Handy–Bessis bounds for a superconducting island with Josephson energy −6 cos φ − 0.8 cos 3φ

A superconducting island has H = 4n² + V in units of its charging energy e²/2C, with V = −6 cos φ − 0.8 cos 3φ. The phase φ has period 2π, and n = −i d/dφ counts Cooper pairs, with no cut-off. V has a local minimum of −6.80 at φ = 0; a local maximum of 6.80 at φ = π. Bound the lowest level, E₀.

Bounds, including derived ones, are rounded outwards (lower ones down, upper ones up). Widths come from the printed numbers.

The lowest state has no node, so cₜ = ∫ψ cos tφ dφ are the moments of a positive measure. For a test function h, (H − E)h = R with
  R = −4h″ + (−6 cos φ − 0.8 cos 3φ − E)h.
At E = E₀, ∫Rψ dφ = 0. Taking h = cos tφ gives
  −0.4cₜ₊₃ − 3cₜ₊₁ + [4t² − E]cₜ − 3cₜ₋₁ − 0.4cₜ₋₃ = 0
With c₀ = 1, in terms of E, c₁ and c₂,
  c₃ = −1.25E − 7.5c₁
  c₄ = −7.5 + 10c₁ − 2.5Ec₁ − 8.5c₂
  c₅ = 9.375E + 47.75c₁ + 40c₂ − 2.5Ec₂
  c₆ = 55.25 − 112.5E + 3.125E² − 750c₁ + 37.5Ec₁ + 56.25c₂
  c₇ = (−19200 − 675E + 20754c₁ − 6800Ec₁ + 100E²c₁ − 26560c₂ + 640Ec₂)/16

Their Toeplitz matrix must be positive. Where that fails, some h has R > 0, which the integral above forbids at E₀. At E = −3.3,
  h = 26 + 20 cos φ + 4 cos 2φ + cos 3φ
  h″ = −20 cos φ − 16 cos 2φ − 9 cos 3φ
  R = 25.4 − 23.6 cos φ + 6.2 cos 2φ + 6.5 cos 3φ − 11 cos 4φ − 1.6 cos 5φ − 0.4 cos 6φ
R is positive, with minimum 1.5 at φ = 0. As h > 0 too, the local energy E + R/h exceeds E, and E₀ > −3.3 (Barta).
At E = −2.906,
  h = 975 + 930 cos φ + 173 cos 2φ + 34 cos 3φ + 7 cos 4φ + cos 5φ
  h″ = −930 cos φ − 692 cos 2φ − 306 cos 3φ − 112 cos 4φ − 25 cos 5φ
  R = 29.75 − 18.42 cos φ + 6.338 cos 2φ + 2.804 cos 3φ − 8.658 cos 4φ + 12.706 cos 5φ − 16.6 cos 6φ − 2.8 cos 7φ − 0.4 cos 8φ
R is positive, with minimum 4.7 at φ = 0. Also h > 0, so E₀ > −2.906.
At E = −2.4,
  h = −28 − 30 cos φ − 5 cos 2φ − cos 3φ
  h″ = 30 cos φ + 20 cos 2φ + 9 cos 3φ
  R = 23.2 − 7 cos φ + 13 cos 2φ − cos 3φ + 15 cos 4φ + 2 cos 5φ + 0.4 cos 6φ
R is positive, with minimum 2.4 at φ ≈ ±0.820. Here h < 0, so the local energy E + R/h is below E, and E₀ < −2.4.
At E = −2.876,
  h = −968 − 934 cos φ − 173 cos 2φ − 34 cos 3φ − 7 cos 4φ − cos 5φ
  h″ = 934 cos φ + 692 cos 2φ + 306 cos 3φ + 112 cos 4φ + 25 cos 5φ
  R = 31.632 − 23.184 cos φ + 12.452 cos 2φ − 7.384 cos 3φ + 10.468 cos 4φ − 12.676 cos 5φ + 16.6 cos 6φ + 2.8 cos 7φ + 0.4 cos 8φ
R is positive, with minimum 3.9 at φ ≈ ±0.487. Here h < 0, so the local energy E + R/h is below E, and E₀ < −2.876.
The table has the best bounds found as more moments are used, each with an exactly checked h. Diagonalization guides the search for E. The interval's width is relative to the first excitation energy, E₁ − E₀ ≈ 6.34.

moments up to | largest parity block | E₀ | width | seconds
harmonic 4 | 3 | [−5.2, 0.1] | 0.84 | 0.03
harmonic 6 | 4 | [−3.19, −2.56] | 0.099 | 0.03
harmonic 8 | 5 | [−2.902, −2.880] | 0.0035 | 0.04
harmonic 10 | 6 | [−2.89128, −2.89079] | 7.7×10⁻⁵ | 0.05
harmonic 12 | 7 | [−2.8910394, −2.8910313] | 1.3×10⁻⁶ | 0.06
harmonic 14 | 8 | [−2.89103538, −2.89103529] | 1.4×10⁻⁸ | 0.07

Perturbation theory about the free island multiplies its lowest state by 1 + h₁ + h₂ + …, with
  h₁ = (135 cos φ + 2 cos 3φ)/90
  h₂ = (20925 cos 2φ + 675 cos 4φ + 4 cos 6φ)/64800
Its energy term vanishes at orders 3 and 5. Its partial sums, of the terms as rounded, compare with the best bounds on E₀ as follows.

order | energy term | sum | (sum − nearer bound)/(E₁ − E₀)
0 and 1 | 0 | 0 | 0.46
2 | −2029/450 ≈ −4.51 | −4.51 | −0.26
4 | ≈ 4.24 | −0.27 | 0.41
6 | ≈ −8.55 | −8.82 | −0.94

Let E* be the lowest level for V = −3 cos φ − 0.8 cos 3φ. With test functions h,
  R = −4h″ + (−3 cos φ − 0.8 cos 3φ − E)h
  −0.4cₜ₊₃ − 1.5cₜ₊₁ + [4t² − E]cₜ − 1.5cₜ₋₁ − 0.4cₜ₋₃ = 0
  c₃ = −1.25E − 3.75c₁
  c₄ = −3.75 + 10c₁ − 2.5Ec₁ − 4.75c₂
  c₅ = (75E + 149c₁ + 640c₂ − 40Ec₂)/16
At E = −0.97,
  h = 2260 + 1424 cos φ + 164.5 cos 2φ + 56 cos 3φ + 10 cos 4φ + cos 5φ
  h″ = −1424 cos φ − 658 cos 2φ − 504 cos 3φ − 160 cos 4φ − 25 cos 5φ
  R = 33.8 − 19.27 cos φ + 1.565 cos 2φ + 0.57 cos 3φ − 5.4 cos 4φ + 20.17 cos 5φ − 23.9 cos 6φ − 4 cos 7φ − 0.4 cos 8φ
R is positive, with minimum 2.1 at φ ≈ ±0.909. Also h > 0, so E* > −0.97.
At E = −0.947,
  h = −2245 − 1430 cos φ − 165 cos 2φ − 56 cos 3φ − 10 cos 4φ − cos 5φ
  h″ = 1430 cos φ + 660 cos 2φ + 504 cos 3φ + 160 cos 4φ + 25 cos 5φ
  R = 41.385 − 21.71 cos φ + 5.145 cos 2φ − 10.532 cos 3φ + 8.03 cos 4φ − 19.947 cos 5φ + 23.9 cos 6φ + 4 cos 7φ + 0.4 cos 8φ
R is positive, with minimum 7.2 at φ ≈ ±0.424. Here h < 0, so the local energy E + R/h is below E, and E* < −0.947.
Moments up to harmonic 14 put E* in [−0.95978751, −0.95978744], and E* − E₀ in [1.93124778, 1.93124794].